The transverse-field Ising model on a 9-site fragment of the face-centred cubic lattice, at Γ = 1

With Pauli matrices on 9 sites, H = C − Γ Σ Xᵢ and C = Σ J ZᵢZⱼ over 16 bonds:
J = 2 on 1–2, 1–5, 3–6, 4–7, 5–9, 8–9
J = 1 on 2–3, 3–5, 5–7, 7–8
J = −1 on 1–3, 2–5, 2–6, 4–8, 5–8, 7–9
Bound the lowest energy E₀.

Bounds are rounded outwards (lower ones down, upper ones up), and the values g(b) are rounded down before they are summed. Errors come from the printed bounds.

C is least, −22, in 2 configurations, such as {2,4,5,6,8} down. So −22 − 9×1 = −31 ≤ E₀ ≤ −22. Give each site half of its bonds' energy, of size at most ½Σ|J|. Xᵢ anticommutes with that, so E₀ ≥ −2×√(1² + 1.5²) − 6×√(1² + 2.5²) − √(1² + 4²) ≥ −23.885.

No off-diagonal element is positive, so E₀ ≥ min Hψ/ψ over configurations, for any ψ > 0 (Barta). Take ψ = r^(C/2) with r = 0.718. If flipping site i raises C by 2bᵢ, then Hψ/ψ = Σ g(bᵢ) with g(b) = −b/2 − 0.718ᵇ, which is at least −4.071 at b = 8, −3.138 at 6, −2.691 at 5, −2.266 at 4, −1.871 at 3, −1.516 at 2, −1.218 at 1, −1 at 0, −0.893 at −1, −0.94 at −2, −1.202 at −3, −1.763 at −4, −2.741 at −5, −4.299 at −6, −10.159 at −8. The worst configuration at each value of C:
C | configurations | down spins of the worst | Hψ/ψ
−22 | 2 | {2,4,5,6,8} | g(8) + 6g(5) + 2g(3) ≥ −23.959
−16 | 4 | {2,4,5,8} | g(8) + 4g(5) + 2g(3) + g(1) + g(−3) ≥ −20.997
−14 | 8 | {2,3,4,5,8} | g(6) + 3g(5) + 2g(3) + 2g(1) + g(−1) ≥ −18.282
−12 | 16 | {2…6,8} | g(6) + 3g(5) + 3g(3) + g(−1) + g(−5) ≥ −20.458
−10 | 10 | {2,5,8} | g(8) + 2g(5) + 2g(3) + 2g(1) + 2g(−3) ≥ −18.035
−8 | 20 | {1,3,4} | 3g(5) + g(3) + g(2) + 2g(1) + 2g(−3) ≥ −16.3
−6 | 36 | {2,4,6,8} | 6g(3) + 2g(1) + g(−8) ≥ −23.821
−4 | 40 | {2,6,7} | 5g(3) + 2g(1) + g(−4) + g(−5) ≥ −16.295
−2 | 60 | {2…8} | g(4) + 4g(3) + 2g(−1) + 2g(−5) ≥ −17.018
0 | 68 | {2,4,8} | 3g(3) + 3g(1) + g(−1) + g(−3) + g(−8) ≥ −21.521
2 | 80 | {2,6} | 3g(3) + g(1) + 2g(−1) + 2g(−3) + g(−6) ≥ −15.32
4 | 72 | {1,4,7} | 2g(3) + g(2) + 3g(−1) + g(−3) + 2g(−5) ≥ −14.621
6 | 42 | {2,8} | 4g(1) + 2g(−1) + 2g(−3) + g(−8) ≥ −19.221
8 | 36 | {2} | 2g(1) + 3g(−1) + 3g(−3) + g(−6) ≥ −13.02
10 | 18 | {3,4,6,7} | g(0) + 4g(−1) + 2g(−3) + 2g(−5) ≥ −12.458
So Barta's bound is E₀ ≥ −23.959.

The eigenvector certifies −22.99856 ≤ E₀ ≤ −22.99855. It has mean X ≈ 0.22, and weight ≈ 0.89 on the 2 minima of C. Optimized Barta and Rayleigh bounds, with sizes counted after symmetry, and errors from that upper end relative to the 0.99855 that it gains below −22:
  log ψ ∝ C (1 parameter): −23.946 (95%) and −22.609 (39%)
  a weight per bond (8 parameters): −23.211 (21%) and −22.819 (18%)
  + ZᵢZⱼ at distance 2 (16 parameters): −23.080 (8.2%) and −22.940 (5.9%)
  + all ZᵢZⱼ (20 parameters): −23.054 (5.6%) and −22.961 (3.8%)
  + any function of each bᵢ (31 parameters, 0.1 s): −23.0066 (0.81%) and −22.9941 (0.45%)
Minimizing ⟨H⟩ subject only to ⟨O†O⟩ ≥ 0 needs no enumeration. It gives −23.175 (18%; 65 moments) with O spanned by 1 and single Paulis, −23.175 (18%; 156 moments) with bond ZZ too and −23.0015 (0.30%; 1037 moments, 0.7 s) with all bond strings.

The two simple lower bounds at other fields, each retuned:
Γ | anticommutation ≥ | r | Barta ≥ | E₀ ≤
0.25 | −22.13 | 0.6 | −22.23 | −22.06
3 | −35.14 | 0.84 | −33.83 | −31.51
10 | −92.85 | 0.9486 | −91.72 | −90.94